An electron and a repulsive charge in an octant of a ball with a Robin wall: local-energy bounds

In effective atomic units, H = −½∇² + 1/r acts in the 3D continuum region r < 5, 0 < θ < π/2, 0 < φ < π/2, with ∂ψ/∂r = −½ψ at r = 5 and ψ = 0 on the flat part of the boundary. Bound E, the lowest level with the angular factor sin²θ cos θ sin 2φ, from both sides. Levels are counted within that sector.

Bounds, including intermediate ones, are rounded outwards (lower ones down, upper ones up). Gaps and shortfalls come from the printed numbers.

Since 1/r ≥ 0.2, and the lowest level without it is at least 0.5935, E ≥ 0.7935.

The angular factor is an eigenfunction of the angular Laplacian with eigenvalue −12. Put r = 5x and write the radial function as r³ f(x). On 0 < x < 1,
  Hf = [−x f″ − 8f′ + 10f]/(50x).
The boundary condition is f′(1) = −(11/2)f(1). If f > 0 inside, E lies between the extremes of the local energy e = Hf/f (Barta). For e to stay finite, f needs f′(0) = (5/4)f(0) (the cusp).

For f = a₀ + a₁x + a₂x² that means 5a₀ − 4a₁ = 0 and 11a₀ + 13a₁ + 15a₂ = 0, so f = 60 + 75x − 109x². Then e = (1356 − 545x)/(1500 + 1875x − 2725x²), which is least near x = 0.51 and greatest at x = 1, so 0.616 ≤ E ≤ 811/650.

Degree 5 allows:
  f = 8 + 10x − 15x² − 17x³ + 20x⁴ − 4x⁵,
  f′ = 10 − 30x − 51x² + 80x³ − 20x⁴,
  f″ = −30 − 102x + 240x² − 80x³,
  50x·Hf = 370x + 360x² − 1050x³ + 440x⁴ − 40x⁵,
  e = (37 + 36x − 105x² + 44x³ − 4x⁴)/(40 + 50x − 75x² − 85x³ + 100x⁴ − 20x⁵).
Expand both polynomials in x^j(1 − x)^(5 − j):
j | numerator | denominator | ratio
0 | 37 | 40 | 0.925
1 | 221 | 250 | 0.884
2 | 409 | 525 | 0.779
3 | 315 | 390 | 0.808
4 | 98 | 105 | 0.933
5 | 8 | 10 | 0.800
The denominators are positive, so f has no other zero and e is a weighted mean of the ratios. Rows 2 and 4, rounded outwards, prove 0.779 ≤ E ≤ 0.934.

The next level in the sector is Δ ≈ 1.08 higher. Polynomials fitted to flatten e about a numerical solution's energy, checked exactly, give:
degree | lower | upper | gap/Δ | seconds
4 | 0.786 | 0.879 | 0.086 | 0.009
6 | 0.8414 | 0.8472 | 0.0054 | 0.01
8 | 0.84436 | 0.84453 | 1.6e-4 | 0.01
10 | 0.8444429 | 0.8444461 | 3.0e-6 | 0.01
13 | 0.8444444753 | 0.8444444795 | 3.9e-9 | 0.03

At E ≈ 0.8444 the eigenfunction's series begins 1 + 1.25x − 1.65x² − 2.31x³ + 1.06x⁴ + 1.80x⁵, and f/8 begins 1 + 1.25x − 1.88x² − 2.13x³ + 2.5x⁴ − 0.5x⁵. The printed f of degree 5 has ⟨r⟩ ≈ 4.131, against 4.126 for the eigenfunction (both uncertified). Its bounds are 0.14 Δ apart, while its mean energy is only 4.1e-5 Δ above E (from unrounded values). The comparison bound falls short of the best upper bound by 0.047 Δ (potential's minimum).

The sector's lowest level of H + g/r is concave in g, with slope ⟨1/r⟩. Local-energy bounds put it above 0.869310 at g = 0.1, above 0.819540 at g = −0.1 and below 0.844445 at g = 0. The two chords give 0.24865 ≤ ⟨1/r⟩ ≤ 0.24905.